Frustrating spins 5/2 on a square

All 4 sites have spin s = 5/2. H = Σ J Sᵢ·Sⱼ over 4 bonds:
J = 1 on 1–2, 2–3
J = −1 on 1–4
J = x on 3–4
As x rises from 0, bound the first point x* at which the ground state's total spin changes.

Bounds are rounded outwards (lower ones down, upper ones up), and the intercepts and slopes of the states' lines are rounded up. Percentages come from the printed bounds.

Write H = A + xB. For x ≤ 0, Lieb–Mattis applies to the sublattices {1,3,4} and {2}, of spins 3×5/2 = 15/2 and 5/2, so S = 5. Let E be the lowest energy with S = 5, and F that of the other 10 sectors. Certified diagonalization (<0.1 s) gives, at x = 0:
S | multiplets | energy ≥ | slope ⟨B⟩ ≤
1 | 15 | −12.220 | −7.495
2 | 21 | −14.982 | −5.562
3 | 24 | −17.196 | −2.713
4 | 24 | −19.113 | 1.115
5 | 21 | −20.867 | 5.901
6 | 15 | −17.208 | 5.687
7 | 10 | −12.708 | 5.628
8 | 6 | −7.320 | 5.715
The 3 sectors left out have energy ≥ −8.751.

Split B into solvable pieces:
  S₃·S₄ ≥ −(5/2)×(5/2 + 1) = −8.75
So B ≥ −8.75. By Weyl, F ≥ −19.113 − 8.75x while E's state at x = 0 gives E ≤ −20.866 + 5.901x, so x* ≥ 1.753/14.651 ≥ 0.119.

E and F are concave, so they lie above their chords and below their states' lines ⟨A⟩ + x⟨B⟩. The spin holds while one of E's lines is under F's chords, and has changed once one of F's lines is under E's chords. A coarse scan first finds the spin changed at x = 0.5, so start there.
x = 0.5: E ≥ −18.09 with line −20.525 + 4.874x, and F ≥ −18.828 (S = 4) with line −18.746 − 0.163x.
  −20.866 + 5.901x minus F's chord is −1.753 at 0 and 0.9125 at 0.5, so x* ≥ 0.5×1.753/2.6655 ≥ 0.328.
  −18.746 − 0.163x minus E's chord is 2.121 at 0 and −0.7375 at 0.5, so x* ≤ 0.5×2.121/2.8585 ≤ 0.371.
x = 0.35: E ≥ −18.867 with line −20.766 + 5.428x, and F ≥ −18.846 (S = 4) with line −18.97 + 0.359x.
  [0, 0.35] is safe: at worst, at 0.35, −18.866 < −18.846.
  −20.766 + 5.428x minus F's chord is −0.0202 at 0.35 and 0.776 at 0.5, so x* ≥ 0.35 + 0.15×0.0202/0.7962 ≥ 0.3538.
  −18.97 + 0.359x minus E's chord is 0.02265 at 0.35 and −0.7005 at 0.5, so x* ≤ 0.35 + 0.15×0.02265/0.72315 ≤ 0.3547.

So 0.3538 ≤ x* ≤ 0.3547. The width is 0.25% of the lower end, and Weyl's bound reached 34% of that end. To first order in x, S = 4 would cross at (−19.113 + 20.867)/(5.901 − 1.115) ≈ 0.366. Classical spins start to cant near 0.333. Further diagonalization finds a ground state with S = 4 at x = 0.356 and 0.5; S = 2 at x = 1, 1.5, 2 and 3; S = 1 at x = 5; S = 0 at x = 10.